Moment bounds for ions of spin 1/2 and 1 joined by two ligands at 100°

The cluster has seven orbitals and 11 electrons, with model parameters in eV:
- ion A: orbital d₁ at ε = −2; U = 5
- ligands L and M: orbitals x and y at ε = −6; U = 4, J = 1.2
- ion B: orbitals d₁ and d₂ at ε = −5.4; U = 5, J = 0.8
Each atom has Σ εᵢnᵢ + U Σ nᵢ↑nᵢ↓, plus Kanamori's (U − 5J/2)nᵢnⱼ − 2J Sᵢ·Sⱼ + J(c†ᵢ↑c†ᵢ↓cⱼ↓cⱼ↑ + h.c.) for each pair of its orbitals. The hopping −t Σσ (c†ᵢσ cⱼσ + h.c.) has t = 0.77 for A(d₁)–L(x) and A(d₁)–M(x); t = −0.77 for B(d₁)–L(x) and B(d₁)–M(x); t = 0.64 for A(d₁)–L(y), B(d₁)–L(y), A(d₁)–M(y) and B(d₁)–M(y); t = 0.1 for A(d₁)–B(d₁).

E(S) is this finite model's lowest energy with total spin S, measured from −34.2 eV, the rounded minimum without hopping. Do high-degree operators on single atoms or bilinears between atoms give the better lower bound?

Bounds are rounded outwards (lower ones down, upper ones up). Gaps and percentages come from the printed numbers, and those marked ≤ are rounded up.

Writing n(s) for n electrons with spin s, the interacting atoms have these lowest energies at and near their fillings:
- A: 0(0) at 0; 1(1/2) at −2; 2(0) at 1
- L and M: 2(0) at −9.2; 2(1) at −11.6; 3(1/2) at −12; 4(0) at −12
- B: 1(1/2) at −5.4; 2(0) at −6.6; 2(1) at −8.2; 3(1/2) at −5.2

Without hopping, a lowest state has 1(1/2) on A, 4(0) on L, 4(0) on M and 2(1) on B, at −2 − 12 − 12 − 8.2. With it, numerical eigenvectors give E(1/2) ≤ −1.13739 and E(3/2) ≤ −1.11567. For certified lower bounds we minimize ⟨H⟩ over symmetric moments that make ⟨X†Y⟩ positive semidefinite for X and Y in one list for the whole cluster, in a state annihilated by Σnᵢ − 11, by the total Sᶻ − S and S⁺, and by operators that lead to an impossible sector. The list always has 1, c, c† and the bilinears within each atom.

One route adds the bilinears between atoms, which gives the D, Q and G conditions. The other makes each interacting atom's density matrix positive, and adds the spin-½ parts of its cubic operators c†cc and quintic ones c†c†ccc, with adjoints, in which just one orbital, a hopping one, appears an odd number of times. For example, with L's orbitals numbered in order, the commutator of c₁↑ with that atom's energy is −6c₁↑ + 4n₁↓c₁↑ + 0.4n₂↑c₁↑ + 1.6n₂↓c₁↑ − 1.2S⁻₂c₁↓ + 1.2c†₁↓c₂↓c₂↑. Spin dressing adds Sᶻc↑ + S⁻c↓, with an ion's spin and another atom's hopping electron.

constraints | moments for each S | seconds | E(1/2) ≥ | E(3/2) ≥ | gap/|E(1/2)|
atomic density matrices | 179, 179 | 0.4 | −1.612 | −1.1192 | 42%
those + cubic | 433, 433 | 1.2 | −1.262 | −1.11570 | 11%
those + cubic + quintic | 937, 937 | 4.6 | −1.246 | −1.11570 | 9.5%
DQG | 595, 595 | 2.5 | −1.13741 | −1.11568 | ≤0.01%
DQG + atomic density matrices | 607, 607 | 4.9 | −1.13741 | −1.11568 | ≤0.01%
both routes | 1271, 1271 | 15 | −1.13740 | −1.11568 | ≤0.01%
both + spin dressing | 1621, 1621 | 27 | −1.13740 | −1.11568 | ≤0.01%

For the doublet, which hopping takes down to −1.14 eV, DQG ends within 0.02 meV, while the atomic route leaves 108.61 meV. The trial states put the quartet 21.72 meV above the doublet, and the table proves at least 21.71 meV. These are some uncertified optimal moments for S = 1/2, each rounded on its own, where a hop is Σσ (c†c + h.c.).

mean of | first row | with cubic | DQG | last row | trial state, symmetrized
electrons in A(d₁) | 1.000 | 1.064 | 1.133 | 1.133 | 1.133
electrons in L(x) | 1.826 | 1.889 | 1.910 | 1.910 | 1.910
electrons in L(y) | 1.968 | 1.934 | 1.956 | 1.956 | 1.956
electrons in B(d₁) | 1.000 | 1.075 | 1.135 | 1.135 | 1.135
electrons in B(d₂) | 1.411 | 1.217 | 1.000 | 1.000 | 1.000
spin squared on A | 0.750 | 0.699 | 0.647 | 0.647 | 0.647
spin squared on B | 1.486 | 1.621 | 1.826 | 1.826 | 1.826
hop A(d₁)–L(x) | 0.758 | 0.494 | 0.423 | 0.423 | 0.423
hop A(d₁)–L(y) | 0.149 | 0.332 | 0.255 | 0.255 | 0.255
hop A(d₁)–B(d₁) | 1.304 | 0.261 | 0.254 | 0.254 | 0.254
hop L(x)–B(d₁) | −0.758 | −0.479 | −0.421 | −0.421 | −0.421
spin product of A and B | −0.633 | −0.680 | −0.800 | −0.800 | −0.800

Scaling every hopping changes the comparison as follows, leaving out S = 3/2 (within 1 meV throughout).

S | factor | E(S) ≤ | with cubic | gap | DQG | gap
1/2 | 0.25 | −0.082940 | −0.0841 | 1.4% | −0.082942 | ≤0.01%
1/2 | 0.5 | −0.31972 | −0.3318 | 3.8% | −0.31973 | ≤0.01%
1/2 | 2 | −3.74185 | −4.171 | 11% | −3.74262 | 0.021%
1/2 | 4 | −11.79730 | −11.950 | 1.3% | −11.79736 | ≤0.01%